A Delsarte–Yudin test of the axes through a cyclic code of length 6 and dimension 3 over GF(3) as a ground state of 1/r on ℝP¹¹

N = 27 undirected axes in ℝ¹² act as classical particles. Two at an angle θ have the distance r = sin θ. The energy E sums 1/r over all 351 pairs, and E₀ is its minimum. The candidate is the axes through the sequences of length 6 over GF(3) that obey the linear recurrence with characteristic polynomial z³ + 2z² + 2z + 1, with each symbol replaced by a vertex of an equilateral triangle centred at 0 and the whole vector normalized.

Bounds are rounded outwards (lower ones down, upper ones up). Unlike other decimals, differences from a bound (also as percentages) use its printed value.

Words that differ in w places have the inner product 1 − (1/4)w. The code is linear, and listing it gives each word's partners as 4 at w = 3, 18 at w = 4, 4 at w = 6. For axes these inner products are squared.

With t = cos²θ, a pair has f(t) = 1/(1 − t)^(1/2). The zonal polynomials of ℝP¹¹ are P₁ = (12t − 1)/11, P₂ = (224t² − 84t + 3)/143, P₃ = (384t³ − 288t² + 48t − 1)/143, P₄ = (12672t⁴ − 14784t³ + 5040t² − 504t + 7)/2431, … Decimals are calculated from unrounded values, and then rounded.
t | partners n | f | P₁ | P₂ | P₃ | P₄
0 | 18 | 1 | −1/11 | 3/143 | −1/143 | 7/2431
1/16 | 4 | 1.032796 | −1/44 | −1/104 | 31/4576 | −383/113152
1/4 | 4 | 1.154701 | 2/11 | −4/143 | −1/143 | 29/4862
So E/N = ½ Σ n f = 13.37499. The candidate's structure factors S_k = 1 + Σ n P_k are S₁ = 0, S₂ = 27/22, S₃ = 999/1144, S₄ = 330507/311168, so it's a 1-design. Any configuration's S_k are sums of squares, and for h = Σ c_k P_k,
2E/N = 27c₀ − h(1) + Σ n (f − h) + Σ_(k≥1) c_k S_k.
A bound needs h ≤ f and c₁, c₂, … ≥ 0.

Interpolating f at its own 0, 1/16, 1/16, 1/4, 1/4 gives Newton coefficients 1, 0.5247289, 0.4175257, 0.4490566, 0.5140173, and h = 1.050979 + 0.6597362 P₁ + 0.5215772 P₂ + 0.318766 P₃ + 0.09860922 P₄. It proves E₀/N ≥ 12.8633, and misses the candidate by (c₂S₂ + c₃S₃ + c₄S₄)/2 ≈ 0.512.

With S₁ = 0 the 26 partners have the mean t = 5/104, so Jensen's inequality suggests a tangent nearby. At t = 1/15, f = 1.035098 and f′ = 0.554517, so the tangent is h = 1.04434 + 0.5083072 P₁. The slack f − h = (t − 1/15)² f⁽²⁾(ξ)/2 is nonnegative, like every derivative of f. Hence E₀/N ≥ (27c₀ − h(1))/2 ≈ (27 × 1.04434 − 1.55265)/2, and
13.3222 ≤ E₀/N ≤ 13.3750.

These bounds differ by 0.0528, which is 18% of the 0.290 saved over random positions. Of the slack, 31.9% comes from t = 0, under 0.1% from t = 1/16 and 68.1% from t = 1/4. The candidate is not a ground state: numerical descent reaches a verified E/N ≤ 13.3257, which is below the candidate's E/N by 0.0493, or 93% of the gap. So 13.3222 ≤ E₀/N ≤ 13.3257.